Temple and Schur bounds for Cr₂V₂ as a butterfly

Sites 1, 3 are Cr³⁺ (s = 3/2); sites 2, 4 are V⁴⁺ (s = 1/2). H = Σ J Sᵢ·Sⱼ over 5 bonds (model values, cm⁻¹):
J = 20 on 2–3
J = 18 on 1–4, 2–4
J = 12 on 1–3
J = 10 on 1–2
Bound E(S), the lowest energy of total spin S, and find the ground state's spin.

Bounds are rounded outwards (lower ones down, upper ones up), and the terms of Schur's sum are rounded up. Errors and differences come from the printed numbers.

With S(…) summing spins, H is H₀ = 20 S₂·S(3,4) + 12 S₁·S(2,3,4) plus V = −2 S₁·S₂ + 6 S₁·S₄ − 2 S₂·S₄. If S(3,4) and S(2,3,4) have spins a and b, H₀ has Kambe's levels ε = −10 a(a+1) + 4 b(b+1) + 6 S(S+1) − 30. Piece by piece,
  −2 S₁·S₂ ≥ −2×(3/2)×(1/2) = −1.5
  6 S₁·S₄ ≥ −6×(1/2)×(3/2 + 1) = −7.5
  −2 S₂·S₄ ≥ −2×(1/2)×(1/2) = −0.5
So V ≥ −1.5 − 7.5 − 0.5 = −9.5.

By Weyl, a sector's nth level is at least its nth ε − 9.5; ρ is this bound for n = 2. Its first Kambe state has ⟨H⟩ = η ≥ E, where each bond of V adds J × projection factors × the dot product of the groups it joins. V's squared elements w to other states follow from 6j symbols, and only nonzero ones are listed. Temple gives E ≥ η − Σw/(ρ − η) if η < ρ. The Schur complement gives E ≥ L if L < ρ and Σ w/(ε − 9.5 − L) ≤ η − L.

S = 1, 4 multiplets: (a, b) = (2, 3/2) at ε = −63, (2, 5/2) at −43, (1, 1/2) at −35, (1, 3/2) at −23.
  η = −63 − 2×(−1/5)×(−11/4) + 6×(3/10)×(−11/4) − 2×(1/4)×(−3/2) = −68.3, and ρ = −52.5.
  To (2, 5/2) at −43: w = (−4×2 − 6)²×9/400 = 4.41
  To (1, 1/2) at −35: w = 6²×25/48 = 18.75
  To (1, 3/2) at −23: w = (11×6 + 15×2)²×1/960 = 9.6
  Temple: E ≥ −68.3 − 32.76/15.8 ≥ −70.374.
  Schur: L = −69.566 works, as 4.41/17.066 + 18.75/25.066 + 9.6/37.066 ≤ 0.2585 + 0.7481 + 0.259 = 1.2656 ≤ 1.266.

S = 0, 2 multiplets: (a, b) = (2, 3/2) at ε = −75, (1, 3/2) at −35.
  η = −75 − 2×(−1/5)×(−15/4) + 6×(3/10)×(−15/4) − 2×(1/4)×(−3/2) = −82.5, and ρ = −44.5.
  To (1, 3/2) at −35: w = (6 + 2)²×15/64 = 15
  Temple: E ≥ −82.5 − 15/38 ≥ −82.895.
  Schur: L = −82.891 works, as 15/38.391 ≤ 0.3908 ≤ 0.391.

Diagonalization certifies −69.1816 ≤ E(1) ≤ −69.1815. Errors from that upper end, relative to η − E ≈ −68.3 + 69.1815 = 0.8815, with Schur and Ritz keeping the lowest Kambe states exactly:
  Weyl: ≥ −72.5 (376%)
  Temple: ≥ −70.374 (135%)
  1 state: ≥ −69.566 (44%), ≤ −68.3 (100%)
  2 states: ≥ −69.464 (32%), ≤ −68.511 (76%)
  3 states: ≥ −69.238 (6.4%), ≤ −69.039 (16%)
Second-order perturbation theory, −68.3 − 4.41/20 − 18.75/28 − 9.6/40 ≈ −69.430, is too low by 28% of η − E.

For other spins Weyl gives E(2) ≥ −48.5 from (2, 3/2), E(3) ≥ −12.5 from (2, 3/2), E(4) ≥ 55.5 from (2, 5/2). So S = 0 is lowest, by between −69.1816 + 82.5 = 13.3184 and −69.1815 + 82.891 = 13.7095 cm⁻¹.